Choosing operators to bound an observable: 3 electrons in 5 orbitals of BeAl at 2.45 Å

BeAl, with its nuclei 2.45 Å apart along z. We keep 3 electrons in 5 localized ROHF/cc-pVDZ orbitals of the doublet, and freeze the other 14. Filled in the mean field: 1 = σ(Be–Al). Half filled: 2 = πx(Be–Al). Empty: 3 = py(Be), 4 = πx*(Be–Al), 5 = pz(Be).

Let a_p and b_p remove an up and a down electron from orbital p, and E_pq = a_p†a_q + b_p†b_q. Then H = Σ h_pq E_pq + ½ Σ (pq|rs) (E_pq E_rs − δ_qr E_ps) is defined by these rounded integrals, with h_pq = h_qp and (pq|rs) = (qp|rs) = (rs|pq). Any others are set to zero. That can drop small repulsion integrals, apart from their mean field, which we add to h. With that and the rounding, this H is only a model of the active space. Energies are in millihartree.
h11 = −931, h22 = −676, h33 = −729, h44 = −638, h55 = −701, h15 = −63, h24 = −82
(11|11) = 345, (11|22) = 245, (11|33) = 337, (11|44) = 296, (11|55) = 341, (22|22) = 258, (22|33) = 220, (22|44) = 243, (22|55) = 225, (33|33) = 374, (33|44) = 288, (33|55) = 339, (44|44) = 292, (44|55) = 295, (55|55) = 386
(12|12) = 28, (13|13) = 66, (14|14) = 43, (15|15) = 65, (23|23) = 6, (24|24) = 59, (25|25) = 7, (34|34) = 14, (35|35) = 20, (45|45) = 16
(11|15) = 32, (11|24) = 55, (22|15) = 34, (22|24) = −13, (33|15) = 10, (33|24) = 66, (44|15) = 13, (44|24) = 38, (55|15) = −4, (55|24) = 62
(12|14) = 29, (12|25) = 5, (12|45) = 3, (14|25) = 3, (14|45) = −3, (15|24) = −7, (23|34) = 8, (25|45) = 6

E₀ is the lowest energy of this finite-basis H for 3 electrons with total spin 1/2. ⟨H⟩ is linear in the moments γ_pq = ⟨E_pq⟩ and Γ(pq|rs) = ⟨E_pq E_rs⟩ − δ_qr γ_ps, the spin-free one- and two-electron reduced density matrices (RDMs). As H is real, we can take the state to be real, with γ_pq = γ_qp and Γ(pq|rs) = Γ(rs|pq) = Γ(qp|sr). Minimizing ⟨H⟩ over all values of the moments that meet a chosen set of necessary conditions is a semidefinite program, and gives a lower bound (the variational 2-RDM method, or bootstrap).

Our operators are the excitations E_pq, the triplet excitations M_pq = √6 b_p†a_q, the singlet pairs S_pq = b_q a_p + b_p a_q, the triplet pairs T_pq = √6 a_q a_p, the hole pairs S† and T†, and c_p = √2 a_p and c†. The square roots only clear fractions. Averaging a state over all directions of its spin leaves γ and Γ unchanged, so we always do so, for trial states too. Then γ and Γ determine the averages of our operators' products. Normal ordering gives
⟨E_pq†E_rs⟩ = δ_pr γ_qs + Γ(qp|rs)
⟨M_pq†M_rs⟩ = 3δ_pr γ_qs − Γ(qp|rs) − 2Γ(qs|rp)
⟨S_pq†S_rs⟩ = Γ(pr|qs) + Γ(ps|qr)
For holes, add 2δ_pq w_rs + 2δ_rs w_pq − δ_ps w_rq − δ_rq w_ps to each Γ(pq|rs), where w = δ − γ.

The N-representability conditions that we impose are:
- Sum rules, two for the number of electrons and one for the total spin: Σ γ_pp = 3, Σ_r Γ(pq|rr) = 2γ_pq and Σ Γ(pq|qp) = 0.
- Box bounds: 0 ≤ γ_pp ≤ 2, 0 ≤ Γ(pp|qq) ≤ 4, and any other γ is within ±1 and Γ within ±2.
- ⟨A†A⟩ ≥ 0 for each single operator A above.
- The square O†O has ⟨O†O⟩ ≥ 0 for every real combination O of the operators in a chosen basis, so that their moment matrix ⟨A†B⟩ is positive semidefinite. It has a block for each type of operator, and the constant 1 counts as type E. Complete blocks give the P (S, T), Q (S†, T†) and G (E, M) conditions.

This H is small enough to diagonalize, so we do that first. To make a trial state, we take the main kets of the exact lowest state, and optimize and round their amplitudes. This trial state, which we don't normalize, gives an upper bound. In its kets, pq creates the singlet pair a_p†b_q† + a_q†b_p†, pp creates a_p†b_p†, and a lone p creates a_p†.
ψ = 100|11 2⟩ − 14|33 2⟩ − 12|55 2⟩ − 8|44 2⟩ + 7|22 4⟩ + 3|25 1⟩ + |15 4⟩
Its energy is U ≈ −1754.466, and its correlation energy, counted from its first ket, is 23. The orbitals hold 1.91, 1.00, 0.04, 0.02 and 0.03 electrons. By the gap we mean U minus the lower bound, and by a gain or loss a rise or fall of the lower bound. We also solve with complete blocks beforehand, and use that bound and E₀ to judge our progress and decide when to stop.

We want to bound X = 0.5Γ(44|44) in the lowest state with this number and spin. It is the probability that orbital 4 holds two electrons, and is 0.0061 in ψ. That lowest state has ⟨H⟩ ≤ U, so we add that to the conditions, and find the least and the greatest X that they allow. We start from the 69 operators that come nearest to annihilating ψ, add 5 by a greedy search for the energy's bound, and drop 30 that add little to it. That gives this basis:
Block E: E12, E13, E14, E21, E25, E35, E41, E45, E53, E54
Block M: M11, M14, M15, M24, M25, M33, M44, M45, M54, M55
Block S: all but S14
Block S†: S11†, S22†
Block T: all but T15 and T24

We first find the interval that complete blocks allow, so that we can stop if ours gets nearly as narrow. At each step we look for single operators or groups of up to three that would rule out the solution at either end, and shortlist them by cheap estimates that use ψ. We try each candidate by solving for both ends again, and keep the one that narrows the interval most per operator. Those that we show or work through are picked afterwards: the winner, the best for each end and for the energy, and a sample that favours the better ones. We give each with the lowest eigenvalue that its block would have at each end's solution, and with what it would gain for the energy's own lower bound. The ends are rounded outwards, and their rises and falls follow from the rounded ends. Choices are made before rounding, and ties or very near ties are broken arbitrarily. Gains, losses and computed bounds follow from the rounded gaps, so a very small gain or loss shows as zero. Moments, matrix entries, weights and other diagnostics are each rounded from unrounded values, so they can disagree in the last digits, or show as zero when small. Numbers are computed in floating point unless they are called proved. Proved bounds are also rounded outwards, and the proof rounds U up. By the minimizer we mean the optimal moments, taken near their analytic centre if they aren't unique.

Step 1. Now 0.0000 ≤ X ≤ 0.0566, and the gap is 9.01. We try 19 candidates, and show 9.
The solution with the greatest X has Γ(13|31) = −0.071 (0.00 in ψ; coefficient 66 in ⟨H⟩, counting every term with this moment), Γ(13|13) = −0.35 (−0.27 in ψ; coefficient 66 in ⟨H⟩), γ11 = 1.86 and γ33 = 0.076. For O = E13 + 0.2 E31,
⟨O†O⟩ = [γ33 + Γ(13|31)] + 0.04[γ11 + Γ(13|31)] + 0.4Γ(13|13) = 0.005 + 0.072 − 0.140 = −0.063, against 0.0070 in ψ.
add | eigenvalue at the least X | at the greatest | rise of the least X | fall of the greatest | gain for the energy
E31 | −0.078 | −0.061 | 0.0000 | 0.0080 | 2.43
M22 | 0.0039 | −0.00046 | 0.0000 | 0.0001 | 0.05
S14 | −0.040 | −0.017 | 0.0000 | 0.0009 | 0.06
S24† | −0.077 | −0.048 | 0.0000 | 0.0002 | 0.37
S24†, S33† | −0.20 | −0.13 | 0.0000 | 0.0016 | 1.92
S24†, S33†, S44† | −0.20 | −0.23 | 0.0000 | 0.0080 | 2.50
S24†, S55† | −0.16 | −0.10 | 0.0000 | 0.0009 | 1.11
S33† | −0.12 | −0.038 | 0.0000 | 0.0002 | 1.16
S33†, S55† | −0.21 | −0.10 | 0.0000 | 0.0014 | 2.82
We keep E31, which moves an electron from σ(Be–Al) to py(Be).

Step 2. Now 0.0000 ≤ X ≤ 0.0486, and the gap is 6.58. We try 18 candidates, and show 6.
The solution with the greatest X has Γ(15|24) = 0.21 (0.02 in ψ; coefficient −14 in ⟨H⟩), Γ(15|15) = −0.30 (−0.23 in ψ; coefficient 65 in ⟨H⟩), Γ(15|51) = −0.026 (−0.001 in ψ; coefficient 65 in ⟨H⟩), γ11 = 1.86, γ22 = 0.94, γ55 = 0.056, Γ(15|42) = 0.00 and Γ(24|42) = 0.01. For O = E15 − 0.2 E42 + 0.2 E51,
⟨O†O⟩ = [γ55 + Γ(15|51)] + 0.04[γ22 + Γ(24|42)] + 0.04[γ11 + Γ(15|51)] − 0.4Γ(15|24) + 0.4Γ(15|15) − 0.08Γ(15|42) = 0.030 + 0.038 + 0.073 − 0.084 − 0.120 + 0.000 = −0.063, against 0.046 in ψ.
add | at the least | at the greatest | rise | fall | energy
E15, E42, E51 | −0.070 | −0.064 | 0.0000 | 0.0069 | 1.90
M12, M21, M41 | −0.057 | −0.10 | 0.0000 | 0.0034 | 0.31
S24†, S33† | −0.14 | −0.089 | 0.0000 | 0.0007 | 0.72
S24†, S33†, S44† | −0.14 | −0.16 | 0.0000 | 0.0030 | 0.93
S24†, S44†, S55† | −0.14 | −0.17 | 0.0000 | 0.0031 | 0.94
S44† | 0.014 | −0.029 | 0.0000 | 0.0001 | 0.07
We keep E15, E42 and E51.

Step 3. Now 0.0000 ≤ X ≤ 0.0417, and the gap is 4.68. We try 25 candidates, and show 7.
The solution with the greatest X has Γ(15|44) = 0.035 (0.00 in ψ; coefficient 26 in ⟨H⟩), Γ(11|44) = 0.062, Γ(14|41) = −0.029, Γ(14|45) = −0.001, Γ(44|55) = 0.016 and Γ(45|54) = −0.013. For O = S45 − 0.7 S14,
⟨O†O⟩ = [Γ(44|55) + Γ(45|54)] + 0.49[Γ(11|44) + Γ(14|41)] − 1.4[Γ(14|45) + Γ(15|44)] = 0.003 + 0.016 − 0.048 = −0.029, against 0.0001 in ψ.
add | at the least | at the greatest | rise | fall | energy
E33 | −0.00058 | 0 | 0.0000 | 0.0000 | 0.03
E44 | −0.0062 | −0.0093 | 0.0000 | 0.0018 | 0.03
M51 | −0.021 | −0.026 | 0.0000 | 0.0019 | 0.23
S14 | −0.020 | −0.026 | 0.0000 | 0.0020 | 0.03
S33† | −0.049 | −0.037 | 0.0000 | 0.0001 | 0.25
S33†, S44†, S55† | −0.10 | −0.12 | 0.0000 | 0.0027 | 0.90
S33†, S55† | −0.10 | −0.072 | 0.0000 | 0.0007 | 0.67
We keep S14, which takes a singlet pair from σ(Be–Al) and πx*(Be–Al).

Step 4. Now 0.0000 ≤ X ≤ 0.0397, and the gap is 4.65. We try 24 candidates, and show 7.
The solution with the greatest X has Γ(15|22) = −0.08 (−0.03 in ψ; coefficient 68 in ⟨H⟩) and Γ(15|15) = −0.261 (−0.229 in ψ; coefficient 65 in ⟨H⟩). For A = E15, B = E51 and C = E22,
⟨A†A⟩ = γ55 + Γ(15|51) = 0.0426
⟨A†B⟩ = Γ(15|15) = −0.261, ⟨B†B⟩ = γ11 + Γ(15|51) = 1.87
⟨A†C⟩ = Γ(15|22) = −0.083, ⟨B†C⟩ = Γ(15|22) = −0.08, ⟨C†C⟩ = γ22 + Γ(22|22) = 1.00
So O = A + 0.14B + 0.1C has ⟨O†O⟩ = −0.0027, against 0.0064 in ψ.
add | at the least | at the greatest | rise | fall | energy
1 | −0.0081 | −0.0050 | 0.0000 | 0.0011 | 0.17
E11 | −0.0089 | −0.0054 | 0.0000 | 0.0013 | 0.20
E22 | −0.013 | −0.0089 | 0.0000 | 0.0014 | 0.18
E44 | −0.00047 | −0.0029 | 0.0000 | 0.0007 | 0.01
S24† | −0.025 | −0.0089 | 0.0000 | 0.0000 | 0.09
S33†, S44† | −0.049 | −0.079 | 0.0000 | 0.0011 | 0.33
S33†, S55† | −0.10 | −0.067 | 0.0000 | 0.0009 | 0.67
We keep E22, which counts the electrons in πx(Be–Al).

Step 5. Now 0.0000 ≤ X ≤ 0.0383, and the gap is 4.47. We try 24 candidates, and show 9.
The solution with the greatest X has Γ(11|15) = −0.045 (−0.029 in ψ; coefficient 64 in ⟨H⟩) and γ11 = 1.87 (1.91 in ψ). For A = M15, B = M11 and C = M51,
⟨A†A⟩ = 3γ55 − 2Γ(11|55) − Γ(15|51) = 0.100
⟨A†B⟩ = 3γ15 − 3Γ(11|15) = 0.055, ⟨B†B⟩ = 3γ11 − 3Γ(11|11) = 0.04
⟨A†C⟩ = −3Γ(15|15) = 0.77, ⟨B†C⟩ = −3Γ(11|15) = 0.14, ⟨C†C⟩ = 3γ11 − 2Γ(11|55) − Γ(15|51) = 5.60
So O = A − 0.6B − 0.1C has ⟨O†O⟩ = −0.033, against 0.0049 in ψ.
add | at the least | at the greatest | rise | fall | energy
E11 | −0.0014 | −0.000071 | 0.0000 | 0.0000 | 0.02
E44 | −0.00048 | −0.0025 | 0.0000 | 0.0006 | 0.01
E52 | −0.011 | −0.0049 | 0.0000 | 0.0008 | 0.35
M51 | −0.038 | −0.030 | 0.0000 | 0.0013 | 0.24
S24†, S33†, S44† | −0.092 | −0.10 | 0.0000 | 0.0019 | 0.58
S24†, S33†, S55† | −0.14 | −0.084 | 0.0000 | 0.0016 | 1.02
S33†, S44† | −0.050 | −0.080 | 0.0000 | 0.0013 | 0.34
S33†, S55† | −0.10 | −0.067 | 0.0000 | 0.0010 | 0.67
S44† | 0.0056 | −0.040 | 0.0000 | 0.0004 | 0.05
We keep M51, which moves an electron from σ(Be–Al) to pz(Be) and flips its spin.

Step 6. Now 0.0000 ≤ X ≤ 0.0370, and the gap is 4.23. We try 22 candidates, and show 7.
The solution with the least X has Γ(12|14) = −0.13 (−0.07 in ψ; coefficient 58 in ⟨H⟩) and Γ(11|44) = 0.014 (0.000 in ψ). For A = M14 and B = M21,
⟨A†A⟩ = 3γ44 − 2Γ(11|44) − Γ(14|41) = 0.030
⟨A†B⟩ = −3Γ(12|14) = 0.40, ⟨B†B⟩ = 3γ11 − 2Γ(11|22) − Γ(12|21) = 2.90
So O = A − 0.1B has ⟨O†O⟩ = −0.021, against 0.040 in ψ.
add | at the least | at the greatest | rise | fall | energy
1 | −0.0040 | −0.0060 | 0.0000 | 0.0009 | 0.03
E24 | −0.012 | −0.0069 | 0.0000 | 0.0008 | 0.34
E33 | −0.00087 | −0.00011 | 0.0000 | 0.0001 | 0.03
M21 | −0.028 | 0 | 0.0000 | 0.0000 | 0.04
S24†, S33† | −0.086 | −0.043 | 0.0000 | 0.0006 | 0.36
S24†, S33†, S55† | −0.13 | −0.074 | 0.0000 | 0.0014 | 0.80
S44†, S55† | −0.027 | −0.065 | 0.0000 | 0.0010 | 0.21
We keep the constant.

Step 7. Now 0.0000 ≤ X ≤ 0.0361, and the gap is 4.20. We try 22 candidates, and show 7.
The solution with the greatest X has Γ(15|42) = 0.028 (−0.002 in ψ; coefficient −14 in ⟨H⟩). For A = E15, B = E24 and C = E51,
⟨A†A⟩ = γ55 + Γ(15|51) = 0.039
⟨A†B⟩ = Γ(15|42) = 0.028, ⟨B†B⟩ = γ44 + Γ(24|42) = 0.080
⟨A†C⟩ = Γ(15|15) = −0.252, ⟨B†C⟩ = Γ(15|24) = 0.05, ⟨C†C⟩ = γ11 + Γ(15|51) = 1.87
So O = A − 0.4B + 0.14C has ⟨O†O⟩ = −0.010, against 0.0027 in ψ.
add | at the least | at the greatest | rise | fall | energy
E24 | −0.014 | −0.014 | 0.0000 | 0.0017 | 0.53
E44 | 0.0004 | −0.000004 | 0.0000 | 0.0000 | 0.01
E55 | 0.0003 | −0.00013 | 0.0000 | 0.0001 | 0.01
S24†, S33†, S55† | −0.13 | −0.067 | 0.0000 | 0.0012 | 0.81
S33†, S44† | −0.043 | −0.071 | 0.0000 | 0.0012 | 0.27
S44†, S55† | −0.027 | −0.062 | 0.0000 | 0.0010 | 0.22
S55† | −0.027 | −0.023 | 0.0000 | 0.0003 | 0.16
We keep E24, which moves an electron from πx*(Be–Al) to πx(Be–Al).

Step 8. Now 0.0000 ≤ X ≤ 0.0344, and the gap is 3.67. We try 21 candidates, and show 9.
The solution with the greatest X has Γ(15|15) = −0.245 (−0.229 in ψ; coefficient 65 in ⟨H⟩) and γ24 = −0.10 (0.01 in ψ; coefficient −164 in ⟨H⟩). For A = M15, B = M51, C = M24 and D = M22,
⟨A†A⟩ = 3γ55 − 2Γ(11|55) − Γ(15|51) = 0.0974
⟨A†B⟩ = −3Γ(15|15) = 0.734, ⟨B†B⟩ = 3γ11 − 2Γ(11|55) − Γ(15|51) = 5.62
⟨A†C⟩ = −2Γ(12|45) − Γ(15|42) = −0.002, ⟨B†C⟩ = −2Γ(14|25) − Γ(15|24) = −0.03, ⟨C†C⟩ = 3γ44 − 2Γ(22|44) − Γ(24|42) = 0.16
⟨A†D⟩ = −2Γ(12|25) − Γ(15|22) = 0.135, ⟨B†D⟩ = −2Γ(12|25) − Γ(15|22) = 0.13, ⟨C†D⟩ = 3γ24 − 3Γ(22|24) = −0.35, ⟨D†D⟩ = 3γ22 − 3Γ(22|22) = 2.85
So O = A − 0.13B − 0.1C − 0.06D has ⟨O†O⟩ = −0.0054, against 0.0041 in ψ.
add | at the least | at the greatest | rise | fall | energy
E52 | −0.012 | −0.00025 | 0.0000 | 0.0000 | 0.28
M21 | −0.024 | 0 | 0.0000 | 0.0000 | 0.02
M22 | −0.0067 | −0.010 | 0.0000 | 0.0009 | 0.08
M42 | −0.0029 | −0.032 | 0.0000 | 0.0008 | 0.05
S24† | −0.024 | −0.00093 | 0.0000 | 0.0000 | 0.05
S24†, S33† | −0.077 | −0.032 | 0.0000 | 0.0005 | 0.26
S24†, S33†, S55† | −0.12 | −0.060 | 0.0000 | 0.0011 | 0.59
S33†, S44† | −0.041 | −0.073 | 0.0000 | 0.0014 | 0.24
S33†, S44†, S55† | −0.082 | −0.10 | 0.0000 | 0.0025 | 0.56
We keep M22, which flips the spin in πx(Be–Al).

Step 9. Now 0.0000 ≤ X ≤ 0.0335, and the gap is 3.59. We try 18 candidates, and show 8.
The solution with the greatest X has Γ(12|12) = −0.091 (0.00 in ψ; coefficient 28 in ⟨H⟩), γ11 = 1.876, γ22 = 0.978, γ44 = 0.07, Γ(11|11) = 1.865, Γ(14|14) = −0.27, Γ(22|22) = 0.028, Γ(24|24) = −0.01 and Γ(44|44) = 0.07. For O = S11† + S22† + 0.1 S44†,
⟨O†O⟩ = [4 − 4γ11 + 2Γ(11|11)] + [4 − 4γ22 + 2Γ(22|22)] + 0.01[4 − 4γ44 + 2Γ(44|44)] + 4Γ(12|12) + 0.4Γ(14|14) + 0.4Γ(24|24) = 0.226 + 0.144 + 0.039 − 0.364 − 0.108 − 0.004 = −0.067, against 0.15 in ψ.
add | at the least | at the greatest | rise | fall | energy
E52 | −0.011 | −0.0033 | 0.0000 | 0.0003 | 0.35
M12, M21, M41 | −0.030 | −0.053 | 0.0000 | 0.0015 | 0.44
M42 | −0.0042 | −0.012 | 0.0000 | 0.0004 | 0.09
S15† | 0.0024 | −0.00011 | 0.0000 | 0.0000 | 0.00
S24†, S33†, S44† | −0.081 | −0.082 | 0.0000 | 0.0020 | 0.52
S24†, S33†, S55† | −0.12 | −0.070 | 0.0000 | 0.0016 | 0.89
S33†, S44†, S55† | −0.082 | −0.10 | 0.0000 | 0.0029 | 0.71
S44† | 0.0029 | −0.036 | 0.0000 | 0.0006 | 0.04
We keep S33†, S44† and S55†.

Step 10. Now 0.0000 ≤ X ≤ 0.0306, and the gap is 2.880. We try 11 candidates, and show 8.
The solution with the least X has Γ(25|45) = 0.015 (0.008 in ψ; coefficient 12 in ⟨H⟩) and Γ(44|55) = 0.007 (0.000 in ψ). For A = M54, B = M25 and C = M12,
⟨A†A⟩ = 3γ44 − 2Γ(44|55) − Γ(45|54) = 0.0336
⟨A†B⟩ = −3Γ(25|45) = −0.0459, ⟨B†B⟩ = 3γ55 − 2Γ(22|55) − Γ(25|52) = 0.0646
⟨A†C⟩ = −Γ(12|45) − 2Γ(15|42) = 0.0191, ⟨B†C⟩ = −3Γ(12|52) = −0.001, ⟨C†C⟩ = 3γ22 − 2Γ(11|22) − Γ(12|21) = 0.15
So O = A + 0.7B − 0.1C has ⟨O†O⟩ = −0.0012, against 0.039 in ψ.
add | at the least | at the greatest | rise | fall | energy
E44 | −0.00016 | −0.000001 | 0.0000 | 0.0000 | 0.004
E52 | −0.014 | −0.0021 | 0.0000 | 0.0003 | 0.489
M12 | −0.0010 | 0 | 0.0000 | 0.0000 | 0.003
M12, M21, M41 | −0.029 | −0.029 | 0.0000 | 0.0007 | 0.318
M21 | −0.029 | 0 | 0.0000 | 0.0000 | 0.013
M42 | −0.0046 | −0.0011 | 0.0000 | 0.0001 | 0.090
S24† | −0.049 | −0.038 | 0.0000 | 0.0016 | 0.485
T15, T24 | −0.024 | −0.018 | 0.0000 | 0.0010 | 0.481
We keep S24†, which puts a singlet pair into πx(Be–Al) and πx*(Be–Al).

Step 11. Now 0.0000 ≤ X ≤ 0.0290, and the gap is 2.395. We try 15 candidates, and show 5.
The solution with the greatest X has Γ(44|44) = 0.06 (0.01 in ψ) and γ24 = −0.07 (0.01 in ψ; coefficient −164 in ⟨H⟩). For A = M44 and B = M42,
⟨A†A⟩ = 3γ44 − 3Γ(44|44) = 0.001
⟨A†B⟩ = 3γ24 − 3Γ(24|44) = −0.22, ⟨B†B⟩ = 3γ22 − 2Γ(22|44) − Γ(24|42) = 2.92
So O = A + 0.1B has ⟨O†O⟩ = −0.014, against 0.044 in ψ.
add | at the least | at the greatest | rise | fall | energy
E52 | −0.017 | −0.0023 | 0.0002 | 0.0001 | 0.450
M21, M41 | −0.010 | −0.00033 | 0.0000 | 0.0000 | 0.105
M42 | −0.0035 | −0.017 | 0.0000 | 0.0008 | 0.101
M52 | −0.000002 | 0 | 0.0000 | 0.0000 | 0.007
T15, T24 | −0.028 | −0.014 | 0.0001 | 0.0007 | 0.378
We keep M42, which moves an electron from πx(Be–Al) to πx*(Be–Al) and flips its spin.

We have added 15 operators. We stop here, because little is left to gain in this way. A greedy search for the energy's bound, in which we allow larger groups, would have added the constant, E15, E22, E24, E31, E42, E51, E52, M22, M51, S24†, S33†, S44† and S55† instead. It takes one more step, which we undo because it gains less per operator than this search's threshold for a last step, about 1.3% of the gap. For X the threshold was 0.4% of the interval's width, so the comparison isn't on equal terms.
basis | least X | greatest X | energy's gap
chosen for X | 0.0000 | 0.0282 | 2.294
chosen for the energy | 0.0002 | 0.0289 | 1.945
complete | 0.0006 | 0.0268 | 1.647

For a proof, we bound H + fX from below with our basis, where 1/|f| is about the multiplier of the energy condition at each end. The certificates, rounded to rational numbers and verified in exact arithmetic, prove that in every state with this number and spin:
⟨H⟩ + 5200X ≥ −1754.264, so ⟨H⟩ ≤ −1754.465 gives X ≥ 0.0000.
⟨H⟩ − 180X ≥ −1759.543, so ⟨H⟩ ≤ −1754.465 gives X ≤ 0.0283.
So we have proved 0.0000 ≤ X ≤ 0.0283 in the lowest state of this H with this number and spin. The exact state from our earlier diagonalization has X ≈ 0.0067.